Stability against breakup of an exciton on a neutral donor with hole mass 1 and electron masses 2 and 1 in a plane

Four point charges move in a continuous plane, with H = Σ pᵢ²/2mᵢ + Σᵢ<ⱼ qᵢqⱼ/rᵢⱼ and ħ = 1. Particles 1 to 4 have charges +1, −1, +1, −1 and masses ∞, 2, 1, 1. E is the bottom of the spectrum. Labels such as 12 name groups of particles. Is there a bound state, and by how much?

All bounds are rounded outwards (lower ones down, upper ones up), with T and the required −V rounded up. Percentages come from the printed numbers and, except the first trial function's, are rounded down.

By the HVZ theorem the continuum starts at the lowest breakup into two fragments. A trial energy proves binding only against lower bounds on those. A fragment with no attraction counts as 0, and a pair with attraction −g/r and ν = 1/mᵢ + 1/mⱼ has −2g²/ν. Triples are bounded below by a verified local energy (Barta) or by their pairs. Upper bounds come from Gaussians or from their own breakups. Rounded outwards:
12: g = 1, ν = 0.5, energy −4
14: g = 1, ν = 1, energy −2
23: g = 1, ν = 1.5, energy [−1.3334, −1.3333]
34: g = 1, ν = 2, energy −1
123: [−4.0089, −4.0000], not shown to be below its pair 12
124: [−4.0141, −4.0006], at least 0.015% below its pair 12
134: [−2.0113, −2.0045], at least 0.22% below its pair 14
234: [−1.3772, −1.3697], at least 2.7% below its pair 23

The breakups are:
fragments | their charges | energy
12 + 34 | 0, 0 | −5
124 + 3 | −1, +1 | [−4.0141, −4.0006]
123 + 4 | +1, −1 | [−4.0089, −4.0000]
14 + 23 | 0, 0 | [−3.3334, −3.3333]
134 + 2 | +1, −1 | [−2.0113, −2.0045]
234 + 1 | −1, +1 | [−1.3772, −1.3697]
13 + 24 | +2, −2 | 0
The lowest is 12 + 34.

A first trial function is exp(−Σ aᵢⱼrᵢⱼ²), with a₁₂ = 6.3, a₁₄ = 0.011, a₂₃ = 0.0047, a₃₄ = 0.39 and the rest zero. Its kinetic energy is Σaν ≈ (6.3 × 0.5 + 0.011 × 1 + 0.0047 × 1.5 + 0.39 × 2) ≈ 3.95. Each ⟨1/r⟩ is √(2π/Ω), where Ω is the pair's resistance in a network of conductances aᵢⱼ: Ω₁₂ = 0.1586, Ω₁₃ = 64.96, Ω₁₄ = 63.94, Ω₂₃ = 65.02, Ω₂₄ = 64.00, Ω₃₄ = 2.543. The potential energy is −6.294 + 0.3110 − 0.3135 − 0.3109 + 0.3133 − 1.572 ≈ −7.87. The total, about −3.92, is 22% short of −5.0000.

Sums of such Gaussians, with every aᵢⱼ locally optimized as a random search adds terms, under a growing cap on their widths, give in ball arithmetic the upper bounds U. Margins are relative, and rounded down.
Gaussians | U | margin below −5.0000 | seconds
1 | −3.92 | −21.6% | 0.05
3 | −4.73 | −5.40% | 0.2
8 | −4.96 | −0.800% | 0.6
20 | −4.9971 | −0.0580% | 1.4
60 | −5.0363 | 0.726% | 2.8
200 | −5.0405 | 0.810% | 12

U first passes −5.0000 with 60 Gaussians. The system is bound, by at least 0.0405. A separate splitting of H into triples gives E ≥ −5.521, so the binding energy is at most 0.521.

In the last trial state (⟨1/r⟩ is rounded so as to raise the energy, and ⟨r⟩ is uncertified):
pairs | qᵢqⱼ | ⟨1/r⟩ | ⟨r⟩ | ⟨r⟩ of the pair alone
12 | −1 | 7.7448 | 0.264 | 0.250
13 | +1 | 1.0189 | 1.80 | –
14 | −1 | 1.3295 | 1.74 | 0.500
23 | −1 | 1.1250 | 1.81 | 0.750
24 | +1 | 1.0897 | 1.79 | –
34 | −1 | 1.9900 | 0.992 | 1.00
Its potential energy is thus V ≤ −10.080, and its kinetic energy is found to be T ≤ 7.6092/m₂ + 0.57613/m₃ + 0.65978/m₄. For other masses the same state, best dilated, gives E ≤ −V²/(4T). That proves binding if it's below each breakup whose fragments don't have opposite charges, since a 1/r tail binds any that do. For example:
change | T | E ≤ | those breakups ≥ | verdict
m₂ × 0.5 | 8.8452 | −2.871 | −3.000 (12 + 34) | undecided
m₂ × 0.9 | 5.4633 | −4.649 | −4.600 (12 + 34) | bound
m₂ × 1.1 | 4.6947 | −5.410 | −5.400 (12 + 34) | bound
m₂ × 2 | 3.1383 | −8.094 | −9.000 (12 + 34) | undecided
m₃ × 0.5 | 5.6167 | −4.522 | −4.667 (12 + 34) | undecided
m₃ × 0.9 | 5.1046 | −4.976 | −4.948 (12 + 34) | bound
m₃ × 1.1 | 4.9882 | −5.092 | −5.048 (12 + 34) | bound
m₃ × 2 | 4.7525 | −5.344 | −5.334 (12 + 34) | bound
m₄ × 0.5 | 5.7003 | −4.456 | −4.667 (12 + 34) | undecided
m₄ × 0.9 | 5.1139 | −4.967 | −4.948 (12 + 34) | bound
m₄ × 1.1 | 4.9806 | −5.100 | −5.048 (12 + 34) | bound
m₄ × 2 | 4.7107 | −5.392 | −5.334 (12 + 34) | bound
At the original masses it's enough that −V ≥ 10.041 > √(4 × 5.0406 × 5.0000). The repulsions add up to at most 2.109 and can only raise thresholds, so they could all be 1.8% stronger.